A static Holstein distortion of the t–J model on a chain with triangles and four sites per cell at n = 3/4

Spin-½ electrons move on an infinite one-dimensional lattice with sites A, B, C and D in each cell, and the operators c are projected so that no site is doubly occupied. Each cell's bonds, with the far end's cell offset in brackets, are of four types:
  α: A–B
  β: B–C, B–D
  γ: C–D
  δ: C–D(1)
Coordination numbers are 1 for A, and 3 for B, C and D.

  H = Σ_bonds [−t T_ij + J(S_i·S_j − (1/4) n_i n_j)],

with T_ij = Σ_σ (c†_iσ c_jσ + h.c.), n_i = n_i↑ + n_i↓ and S_i the spin at i. Here t = 1 and J = 1. There are n = 3/4 electrons per site, or 3 per cell, and e is the ground-state energy per site. A static distortion adds u n_i to H on C, and subtracts it on D, at an elastic cost Ku² per site, with |u| ≤ 4. For which K does the minimum of Φ = e(u) + Ku² provably lie at u ≠ 0, and where?

Bounds on e, Φ and |u| are rounded outwards (lower ones down, upper ones up), and the limits on K down; a tiny safety margin can shift even round values. Gaps come from the printed numbers.

Lower bounds come from Anderson's argument. In a symmetry-averaged state equivalent terms have equal means, so one cell of H − μ Σ n_i has the same mean as any cluster operator h with the same total coefficient for each type of term. That mean is at least the lowest level of h over all particle numbers. The equivalent sites are C ~ D. At u ≠ 0 only the symmetries that keep the distortion count, so some types split. The coefficients are optimized on the sites A0 B0 C0 D0 D1, and then on A0 B0 C0 D0 A1 B1 C1 D1 D2, there with T_ij and S_i·S_j allowed on further pairs, in 5 s a point. Sites are named by position, so B1 is site B of cell 1. Upper bounds are from matrix-product states of bond dimension up to 56. The gap between the two is given relative to the energy 0.7558 that the undistorted trial state gains over uncorrelated sites, filled at random. At u = 0 these have energy −0.1758.

At u = 0, with sites numbered from 1 as listed, the coefficients on five sites, at μ = 0.26, round to
  h = −T_12 − 1.35 T_23 − 0.65 T_24 − T_34 − T_35 + S_1·S_2 + 1.55 S_2·S_3 + 0.45 S_2·S_4 + S_3·S_4 + S_3·S_5 − 0.25 n_1 n_2 − 0.1 n_2 n_3 − 0.4 n_2 n_4 − 0.25 n_3 n_4 − 0.25 n_3 n_5 − 0.26 n_1 − 0.26 n_2 − 0.33 n_3 − 0.21 n_4 + 0.02 n_5.
With 0, 1, 2, … electrons the lowest levels are about 0.00, −2.62, −4.27, −4.677, −4.675, −4.23. The proved minimum gives e ≥ [−4.6766 + 0.26 × 3]/4 ≥ −0.9742. A separate certificate, not shown, has less rounded coefficients, and its own minimum over all particle numbers gives −0.9740.

At u = 2, the coefficients on five sites, at μ = 0.15, round to
  h = −T_12 − T_23 − T_24 − T_34 − T_35 + S_1·S_2 + S_2·S_3 + S_2·S_4 + S_3·S_4 + S_3·S_5 − 0.25 n_1 n_2 − 0.25 n_2 n_3 − 0.25 n_2 n_4 − 0.25 n_3 n_4 − 0.25 n_3 n_5 + 1.85 n_3 − 1.56 n_4 − 0.59 n_5 − 0.15 n_1 − 0.15 n_2.
The levels are about 0.00, −2.65, −4.29, −5.032, −5.037, −3.72. The proved minimum gives e ≥ [−5.0368 + 0.15 × 3]/4 = −1.1467.

The table's other lower bounds, including all those on 9 sites, come from separate certificates that are not shown. Unless stated otherwise, what follows uses the better lower bound in each row.
u | lower bound, 5 sites | lower bound, 9 sites | upper bound | gap
0 | −0.9740 | −0.9390 | −0.9316 | 0.98%
0.25 | −0.9914 | −0.9423 | – | –
0.5 | −0.9985 | −0.9501 | −0.9426 | 0.99%
1 | −1.0285 | −0.9814 | −0.9755 | 0.78%
1.5 | −1.0789 | −1.0336 | −1.0297 | 0.52%
2 | −1.1467 | −1.1048 | −1.1026 | 0.29%
2.5 | −1.2282 | −1.1907 | −1.1895 | 0.16%
3 | −1.3200 | −1.2869 | −1.2862 | 0.093%
4 | −1.5243 | −1.4985 | – | –

The lattice distorts if some trial state has Φ below the lower bound at u = 0:
  u = 0.5: (−0.9390 + 0.9426)/0.5² proves it for K < 0.014
  u = 1: (−0.9390 + 0.9755)/1² proves it for K < 0.036
  u = 1.5: (−0.9390 + 1.0297)/1.5² proves it for K < 0.040
  u = 2: (−0.9390 + 1.1026)/2² proves it for K < 0.040
  u = 2.5: (−0.9390 + 1.1895)/2.5² proves it for K < 0.040
  u = 3: (−0.9390 + 1.2862)/3² proves it for K < 0.038
So u ≠ 0 for every K < 0.040. The bound from five sites would reach K < 0.034. If the trial energy at u = 0 were exact, the limit would be 0.044.

A symmetry reverses u, and e is concave in u since H is linear in it. So between grid points e lies above the chords of the lower bounds. At K = 0.033 the best trial state has Φ ≤ −1.2862 + 0.033 × 3² ≤ −0.9892.
range of u | slope of the chord | Φ is at least | verdict
0 to 0.25 | −0.0132 | −0.9404 | excluded
0.25 to 0.5 | −0.0312 | −0.9419 | excluded
0.5 to 1 | −0.0626 | −0.9485 | excluded
1 to 1.5 | −0.1044 | −0.9594 | excluded
1.5 to 2 | −0.1424 | −0.9728 | excluded
2 to 2.5 | −0.1718 | −0.9845 | excluded
2.5 to 3 | −0.1924 | −0.9902 | possible
3 to 4 | −0.2116 | −0.9914 | possible
Solving for the crossings, and rounding outwards, leaves 2.74 ≤ |u| ≤ 3.46.

At K = 0.022, u = 3 gives Φ ≤ −1.0882, which leaves 2.98 ≤ |u| ≤ 4. At K = 0.07, u = 0 gives Φ ≤ −0.9316, which leaves |u| ≤ 0.58. At K = 0.2, u = 0 gives Φ ≤ −0.9316, which leaves |u| ≤ 0.23.